3 spin-polarized fermions with linear attraction and Coulomb repulsion in 3D

In the 3D continuum (ħ = 1), 3 spin-polarized fermions have H = Σ pᵢ²/2 + Σ (1/(4rᵢⱼ) + rᵢⱼ), with 3 pairs. Bound the lowest energy E at zero total momentum.

Final and intermediate bounds are rounded outwards (lower ones down, upper ones up), with their coefficients rounded in the safe direction. Gaps come from the printed numbers.

1. Hall and Post's identity. At zero total momentum Σ pᵢ² = Σ (pᵢ − pⱼ)²/3, so H is 2/3 of a sum over pairs of h = −∇² + 3/(8r) + 3r/2. All 3 pairs are odd in r.

2. A Coulomb envelope. Positive powers of r are convex in 1/r, so they lie above their tangents, and −∇² − g/r ≥ −g²/(2ℓ + 2)² at angular momentum ℓ.
Touching at r = 1.8, h ≥ −∇² + 5.4 − 4.485/r ≥ 5.4 − 4.485²/16 ≥ 4.1427 for odd pairs.
So E ≥ 2·4.1427 ≥ 8.285.

3. Local energies. If φu > 0 and Q = r(h − ε)(φu)/φ ≥ 0, then h ≥ ε at that angular momentum, by Barta's inequality. The polynomial u is the series solution of Q = 0, cut off and rounded down.
Odd pairs are lowest at ℓ = 1.
ε = 4.2, φ = r·exp(−1.4r): Q = −ru″ − (4 − 2.8r)u′ + (5.975 − 6.16r + 1.5r²)u.
Then u = 1 + 1.4r gives Q ≥ 0.375 + 6.12r − 7.13r² + 2.1r³ ≥ 0, as 7.13² ≤ 4·6.12·2.1.
ε = 4.37, φ = r·exp(−1.8r): Q = −ru″ − (4 − 3.6r)u′ + (7.575 − 7.61r + 1.5r²)u.
Then u = 1 + 1.89r + 1.35r² gives Q ≥ 0.015 + 0.01075r + 7.063r² − 7.439r³ + 2.025r⁴ ≥ 0, as 7.439² ≤ 4·7.063·2.025.
ε = 4.48, φ = r·exp(−2.1r): Q = −ru″ − (4 − 4.2r)u′ + (8.775 − 8.89r + 1.5r²)u.
Then u = 1 + 2.19r + 1.95r² + 0.862r³ gives Q ≥ 0.015 + 0.02525r + 0.00615r² + 4.374r³ − 4.739r⁴ + 1.293r⁵ ≥ 0, as 4.739² ≤ 4·4.374·1.293.
ε = 4.54, φ = r·exp(−2.5r): Q = −ru″ − (4 − 5r)u′ + (10.375 − 10.79r + 1.5r²)u.
Then u = 1 + 2.593r + 2.907r² + 1.819r³ + 0.6671r⁴ gives Q ≥ 0.003 + 0.007375r + 0.009655r² + 0.001295r³ + 4.9966r⁴ − 4.4696r⁵ + 1.0006r⁶ ≥ 0, as 4.4696² ≤ 4·4.9966·1.0006.
The first polynomial gives E ≥ 2·4.2 = 8.4, and the last E ≥ 2·4.54 = 9.08.

4. A trial state. Fill the unit oscillator's orbitals, labelled by Cartesian quanta: (0,0,0) (1,0,0) (0,1,0) for all spins parallel. The pair distribution follows from the form factors ⟨a|e^(ik·r)|b⟩, quoted without e^(−x/2), where x = k²/2. Each mode contributes the Laguerre polynomial Lₙ(y) on the diagonal, and the squared modulus (m!/n!)y^(n−m)[Lₘ^(n−m)(y)]² between m < n quanta, with y half the square of that component of k. The squared form factors between different orbitals average to x/3 for (0,0,0)(1,0,0), (0,0,0)(0,1,0); x²/15 for (1,0,0)(0,1,0).
Averaged over directions, the square of the diagonal form factors' sum is 9 − 4x + 8x²/15.
Exchange removes the sum of all squared moduli, 3 + 8x²/15.
Halving the rest, Σ⟨e^(ik·rᵢⱼ)⟩ = (3 − 2x)e^(−x). By Fourier transformation, xʲe^(−x) adds to ⟨rˢ⟩ the Gaussian's value times (−s/2)(1 − s/2)…(j − 1 − s/2).
In Σ⟨1/rᵢⱼ⟩ the powers of x count as 1, 1/2 times √(2/π), which gives (3 − 1)·√(2/π) ≤ 1.5958.
In Σ⟨rᵢⱼ⟩ the powers of x count as 1, −1/2 times 2√(2/π), which gives (3 + 1)·2√(2/π) ≤ 6.3831.
No particle can lose a quantum, so the centre of mass is in its ground state, and the relative motion has the oscillator energy 2 + 3 = 5, half of it kinetic.

5. The upper bound. Stretching that state by t gives ⟨H⟩ ≤ 5/(2t²) + 0.39895/t + 6.3831t. At t = 0.94, E ≤ 9.254.

Result: 9.08 ≤ E ≤ 9.254. Relative to the trial state's kinetic energy, (5/2)/0.94² ≈ 2.83, the gaps are 34.2% (Coulomb envelope), 30.2% (first polynomial) and 6.1% (last polynomial). The pair's numerical solution, which guided each ε, would give 9.243 (uncertified).

Second case. 3 spin-polarized fermions have H = Σ pᵢ²/2 + Σ (1/(2rᵢⱼ) + rᵢⱼ), with 3 pairs.

1. Hall and Post's identity. At zero total momentum Σ pᵢ² = Σ (pᵢ − pⱼ)²/3, so H is 2/3 of a sum over pairs of h = −∇² + 3/(4r) + 3r/2. All 3 pairs are odd in r.

2. A Coulomb envelope.
Touching at r = 1.84, h ≥ −∇² + 5.52 − 4.3284/r ≥ 5.52 − 4.3284²/16 ≥ 4.3490 for odd pairs.
So E ≥ 2·4.3490 = 8.698.

3. Local energies.
Odd pairs are lowest at ℓ = 1.
ε = 4.4, φ = r·exp(−1.4r): Q = −ru″ − (4 − 2.8r)u′ + (6.35 − 6.36r + 1.5r²)u.
Then u = 1 + 1.5r gives Q ≥ 0.35 + 7.36r − 8.04r² + 2.25r³ ≥ 0, as 8.04² ≤ 4·7.36·2.25.
ε = 4.61, φ = r·exp(−1.8r): Q = −ru″ − (4 − 3.6r)u′ + (7.95 − 7.85r + 1.5r²)u.
Then u = 1 + 1.98r + 1.50r² gives Q ≥ 0.03 + 0.019r + 8.682r² − 8.805r³ + 2.25r⁴ ≥ 0, as 8.805² ≤ 4·8.682·2.25.
ε = 4.70, φ = r·exp(−2.1r): Q = −ru″ − (4 − 4.2r)u′ + (9.15 − 9.11r + 1.5r²)u.
Then u = 1 + 2.287r + 2.142r² + 1.014r³ gives Q ≥ 0.002 + 0.00145r + 0.00553r² + 5.9713r³ − 6.0246r⁴ + 1.521r⁵ ≥ 0, as 6.0246² ≤ 4·5.9713·1.521.
ε = 4.79, φ = r·exp(−2.9r): Q = −ru″ − (4 − 5.8r)u′ + (12.35 − 13.2r + 1.5r²)u.
Then u = 1 + 3.08r + 4.27r² + 3.50r³ + 1.87r⁴ + 0.667r⁵ + 0.150r⁶ gives Q ≥ 0.03 + 0.002r + 0.1105r² + 0.021r³ + 0.0035r⁴ + 0.04645r⁵ + 1.073r⁶ − 0.9795r⁷ + 0.225r⁸ ≥ 0, as 0.9795² ≤ 4·1.073·0.225.
The first polynomial gives E ≥ 2·4.4 = 8.8, and the last E ≥ 2·4.79 = 9.58.

4. A trial state. As in the last case.

5. The upper bound. Stretching that state by t gives ⟨H⟩ ≤ 5/(2t²) + 0.7979/t + 6.3831t. At t = 0.97, E ≤ 9.672.

Result: 9.58 ≤ E ≤ 9.672. Relative to the trial state's kinetic energy, (5/2)/0.97² ≈ 2.66, the gaps are 36.6% (Coulomb envelope), 32.8% (first polynomial) and 3.5% (last polynomial). The pair's numerical solution would give 9.664 (uncertified).